A particle in a polyomino of 18 squares

· A B C D ·
· E F G H I
· J K L M ·
N O P Q R ·

A to R are unit squares. Bound the lowest eigenvalue λ of the continuum −∇² in the lettered region, with ψ = 0 on its walls. Then bound the probabilities of some well-occupied squares.

Bounds, including those on probabilities, are rounded outwards (lower ones down, upper ones up). Gaps and the probabilities' ranges come from the printed bounds.

Enlarging the region lowers λ, so the enclosing 6×4 box gives λ ≥ π²(1/36 + 1/16) ≥ 0.8910. Rounding it into a disc of the same area 18 also lowers it (Faber–Krahn), so λ ≥ 2.4048²π/18 ≥ 1.009. Along a wall-to-wall chord of length ℓ, the kinetic energy is at least π²/ℓ² per unit probability. Summed over the axis-parallel chords through a point, 1/ℓ² is 1/25 + 1/16 = 41/400 in E, F, G, H, O, P, Q and R; 1/16 + 1/16 = 1/8 in A, B, C, D, J, K, L and M; 1/25 + 1 = 26/25 in I and N. So λ ≥ 41π²/400 ≥ 1.011.

The inscribed 4×4 rectangle ABCDEFGHJKLMOPQR gives λ ≤ π²/8 ≤ 1.234. A better trial state mixes the normalized ground states of three rectangles, each extended by zero: u₁ on ABCDEFGHJKLMOPQR (4×4, level 1.234), u₂ on EFGHI (5×1, level 10.27) and u₃ on NOPQR (5×1, level 10.27). Where they overlap, (∫uᵢuⱼ, ∫∇uᵢ·∇uⱼ) is (0.538, 0.546) for u₁u₂; (0.223, 0.226) for u₁u₃. These are rounded to the safe side, and ψ = 100u₁ + u₂ + u₃ has ∫ψ² ≥ 10154.2 and ∫|∇ψ|² ≤ 12514.94, so λ ≤ 1.233.

Hersch's method gives each shared edge its own number p, and adds p∫ψ² over that edge to the energy on one side and −p∫ψ² on the other, which changes nothing in total. Each square then separates into intervals with these Robin coefficients at their ends (∞ at walls), and λ is at least the lowest square's level. The table gives each interval's two coefficients and its ground state, with rounded constants and coordinates measured within the square, and adds up the exact levels, each rounded down.

square | x ends: ground state | y ends: ground state | level ≥
A | (∞, −0.797): sin(0.765x) | (−0.788, ∞): sin(0.781(1−y)) | 0.584 + 0.609 = 1.193
B | (0.797, −0.037): cos(0.760x − 0.81) | (−0.785, ∞): sin(0.786(1−y)) | 0.578 + 0.617 = 1.195
C | (0.037, 0.597): cos(0.734x − 0.050) | (−0.77, ∞): sin(0.812(1−y)) | 0.538 + 0.659 = 1.197
D | (−0.597, ∞): sin(1.06(1−x)) | (−0.973, ∞): sin(0.284(1−y)) | 1.116 + 0.080 = 1.196
E | (∞, −0.796): sin(0.767x) | (−0.009, 0.788): cos(0.779y + 0.012) | 0.587 + 0.607 = 1.194
F | (0.796, −0.031): cos(0.765x − 0.81) | (−0.005, 0.785): cos(0.781y + 0.0064) | 0.584 + 0.610 = 1.194
G | (0.031, 0.658): cos(0.757x − 0.041) | (0.012, 0.77): cos(0.789y − 0.015) | 0.572 + 0.621 = 1.193
H | (−0.658, 2.961): sin(0.447(1−x) + 0.15) | (0.228, 0.973): cos(0.998y − 0.22) | 0.199 + 0.995 = 1.194
I | (−2.961, ∞): sinh(2.94(1−x)) | (∞, ∞): sin(πy) | −8.671 + 9.869 = 1.198
J | (∞, −0.755): sin(0.837x) | (0.581, 0.009): cos(0.703y − 0.69) | 0.699 + 0.494 = 1.193
K | (0.755, −0.019): cos(0.758x − 0.78) | (0.781, 0.005): cos(0.788y − 0.78) | 0.574 + 0.620 = 1.194
L | (0.019, 0.693): cos(0.763x − 0.025) | (0.804, −0.012): cos(0.783y − 0.80) | 0.581 + 0.613 = 1.194
M | (−0.693, ∞): sin(0.931(1−x)) | (0.804, −0.228): cos(0.573y − 0.95) | 0.866 + 0.328 = 1.194
N | (∞, −2.961): sinh(2.94x) | (∞, ∞): sin(πy) | −8.671 + 9.869 = 1.198
O | (2.961, −0.73): sin(0.199x + 0.067) | (∞, −0.581): sin(1.08y) | 0.039 + 1.156 = 1.195
P | (0.73, −0.013): cos(0.753x − 0.77) | (∞, −0.781): sin(0.793y) | 0.566 + 0.628 = 1.194
Q | (0.013, 0.78): cos(0.793x − 0.016) | (∞, −0.804): sin(0.752y) | 0.629 + 0.565 = 1.194
R | (−0.78, ∞): sin(0.795(1−x)) | (∞, −0.804): sin(0.752y) | 0.631 + 0.565 = 1.196

Hence λ ≥ 1.193, set by A, G and J. Subdividing tightens this. Each row below uses the optimal p on its grid for the lower bound, and Rayleigh–Ritz with piecewise biquadratic functions for the upper one. Graded parts grow as 1:3:5:… from both ends.

parts per side | numbers p | functions | lower | upper | gap/upper | time
1 | 26 | 53 | 1.195 | 1.212 | 1.4% | 9 ms
2 equal | 124 | 249 | 1.199 | 1.210 | 0.91% | 40 ms
4 equal | 536 | 1073 | 1.2034 | 1.2086 | 0.43% | 60 ms
8 equal | 2224 | 4449 | 1.2058 | 1.2082 | 0.20% | 0.2 s
8 graded | 2224 | 4449 | 1.2069 | 1.2080 | 0.091% | 0.2 s
16 graded | 9056 | 18113 | 1.20761 | 1.20793 | 0.026% | 1.3 s

The certificate's 1.193 closes 92% of the gap between the chords' 1.011 and the upper bound 1.20793.

Add a potential ±v where the ground state has probability P. As a trial state it gives λ(±v) ≤ λ ± vP, so with λ ≤ 1.20793, Hersch's lower bounds on λ(+v) and λ(−v) confine P.

place | v | λ(+v) ≥ | λ(−v) ≥ | proved range of P | best trial state
G | 0.1 | 1.22416 | 1.19020 | 16.2% to 17.8% | 17.0%
L | 0.1 | 1.22380 | 1.19057 | 15.8% to 17.4% | 16.6%
K | 0.1 | 1.22337 | 1.19100 | 15.4% to 17.0% | 16.2%
F | 0.1 | 1.22335 | 1.19102 | 15.4% to 17.0% | 16.2%